Temple's bound for an excited level of H₆⁵⁺ as an uneven chain

Nuclei 1–6, each of charge 1, are fixed on the z axis at 0, 1.8, 3, 4.2, 5.4 and 7.2. An electron in ℝ³, at distances r₁, …, r₆ from them, has H = −½Δ − 1/r₁ − … − 1/r₆ in atomic units. We enclose the lowest level E of symmetry σu from a trial function's mean ⟨H⟩ and variance σ².

Bounds are rounded outwards (lower ones down, upper ones up), and gaps come from the printed numbers. Each basis's ⟨H⟩ and Eckart's numerator are rounded up, and ρ and Eckart's denominator down.

The point group D∞h makes the sites within {1,6}, {2,5} and {3,4} equivalent. The distances, which the sums use unrounded, are
site | to 1 | to 2 | to 3 | to 4 | to 5 | to 6 | others' charge/distance, summed
1 | 0 | 1.8 | 3 | 4.2 | 5.4 | 7.2 | 1.45
2 | 1.8 | 0 | 1.2 | 2.4 | 3.6 | 5.4 | 2.27
3 | 3 | 1.2 | 0 | 1.2 | 2.4 | 4.2 | 2.65

All trial functions below have E's symmetry. If ρ is at most the next level of that symmetry, then ⟨(H−E)(H−ρ)⟩ ≥ 0, so E ≥ ⟨H⟩ − σ²/(ρ − ⟨H⟩) once ⟨H⟩ < ρ. Birman–Schwinger with N Sturmian shells on each of the 6 sites and a bounded tail certifies these floors under the first three such levels:
N | lowest | second | third | time
2 | −3.90 | −3.58 | −3.22 | 20 ms
4 | −2.91 | −2.26 | −1.76 | 20 ms
6 | −2.72 | −1.97 | −1.32 | 20 ms
8 | −2.68 | −1.88 | −1.20 | 30 ms
12 | −2.66 | −1.85 | −1.17 | 80 ms
20 | −2.651 | −1.834 | −1.164 | 0.4 s
So take ρ = −1.84.

As a first trial function u, add up
2e^(−1.2rᵢ²) + e^(−8rᵢ²) for i = 1, and its negative for i = 6;
2e^(−0.25rᵢ²) + 10e^(−1.2rᵢ²) + 4e^(−8rᵢ²) for i = 2, and its negative for i = 5;
5e^(−0.25rᵢ²) + 9e^(−1.2rᵢ²) + 3e^(−8rᵢ²) for i = 3, and its negative for i = 4.
With T = −½Δ and V = T − H, normalized u has ⟨T⟩ = 1.092, ⟨V⟩ = 3.726, ‖Tu‖² = 2.862, 2⟨Tu,Vu⟩ = 11.551 and ⟨V²⟩ = 16.085. So ⟨H⟩ is in [−2.635, −2.634] and σ² = ‖Hu‖² − ⟨H⟩² ≈ 2.862 − 11.551 + 16.085 − 6.942, from unrounded integrals, is at most 0.454, which gives E ≥ −2.635 − 0.454/0.794 ≥ −3.21.

Now give each site Gaussians with exponents 0.025×2.5ʲ, j = 0–32 for s, 0–16 for p, 0–7 for d and 2–5 for f, and keep their combinations of that symmetry; the interval integrals take 16 s. Temple uses the Ritz vector, and Lehmann's bound is Temple's maximized over the basis, which grows in j or in angular momentum, whichever gives the smaller σ². The split is the percentage of σ² within 0.08 of a site, from 0.08 to 0.8, and beyond 0.8 (uncertified).
basis | size | ⟨H⟩ | σ² ≤ | split | Temple | Lehmann | its gap/(−E)
s, j≤4 | 15 | −2.609 | 0.747 | 42/52/6 | −3.59 | −3.38 | 29%
s, j≤7 | 24 | −2.644 | 0.347 | 81/17/2 | −3.08 | −2.99 | 13%
s, j≤11 | 36 | −2.6451 | 0.0862 | 67/27/6 | −2.753 | −2.737 | 3.5%
s, j≤16 | 51 | −2.6451 | 0.0348 | 18/66/16 | −2.689 | −2.680 | 1.3%
sp, j≤16 | 102 | −2.64879 | 0.00688 | 87/8/5 | −2.6573 | −2.6570 | 0.31%
sp, j≤21 | 117 | −2.64879 | 0.00149 | 41/38/21 | −2.6507 | −2.6506 | 0.068%
spd, j≤21 | 141 | −2.648857 | 0.000647 | 94/5/1 | −2.64966 | −2.64964 | 0.030%
spd, j≤26 | 156 | −2.648857 | 0.000105 | 63/29/8 | −2.64899 | −2.64898 | 0.0046%
spd, j≤32 | 174 | −2.6488571 | 4.71×10⁻⁵ | 17/66/17 | −2.648916 | −2.648902 | 0.0017%
spdf, j≤32 | 186 | −2.6488576 | 2.72×10⁻⁵ | 21/53/26 | −2.648892 | −2.648885 | 0.0010%
In the last row Temple's bound is 2.72×10⁻⁵/0.809 ≈ 3.4×10⁻⁵ under ⟨H⟩, and beats the Sturmian floor −2.651.

Raising the top exponent from 5.7×10⁶ to 5.6×10⁸ divides σ² by 6.2 and lifts Temple's bound by 0.00067, while the unrounded ⟨H⟩ moves by less than 10⁻⁹. A missing cusp costs variance in proportion to (charge × ψ)² at the site. The best ψ has |ψ| = 0.11 at {1,6}, |ψ| = 0.51 at {2,5} and |ψ| = 0.36 at {3,4}, which, counting every site, predicts shares of 3%, 65% and 32%; within 0.08 of the sites, the row spd, j≤21 has 3%, 65% and 32% (rounded to total 100%).

Leaving out some of the 186 functions moves the two unrounded bounds as follows:
left out | ⟨H⟩ rises by | Lehmann falls by
j>11 | 3.6×10⁻⁶ | 0.064
exponents up to 0.0625 | 2.9×10⁻⁷ | 8.1×10⁻⁷
p | 0.00023 | 0.0058
d | 4.4×10⁻⁶ | 0.00013
f | 5.8×10⁻⁷ | 1.6×10⁻⁵
those on {1,6} | 0.0017 | 0.00094
those on {2,5} | 0.018 | 0.35
those on {3,4} | 0.011 | 0.013

The second level's floor from N = 2, −3.58, is under E itself and can't serve as ρ. With ρ = −2.26 from N = 4, Temple's last gap would be 7.0×10⁻⁵ in place of 3.4×10⁻⁵. Lehmann's method with two levels under ρ = −1.17 gives E ≥ −2.648873. Its floor for the second level of this symmetry, with the second Ritz value, puts that level in [−1.830872, −1.830857], which is [0.817985, 0.818016] above E. By Eckart's inequality, at most (⟨H⟩ − E)/(ρ − E) ≤ 1.6×10⁻⁵/0.808 ≤ 2.0×10⁻⁵ of the last Ritz vector's squared norm lies outside the true state. Altogether −2.648873 ≤ E ≤ −2.6488576.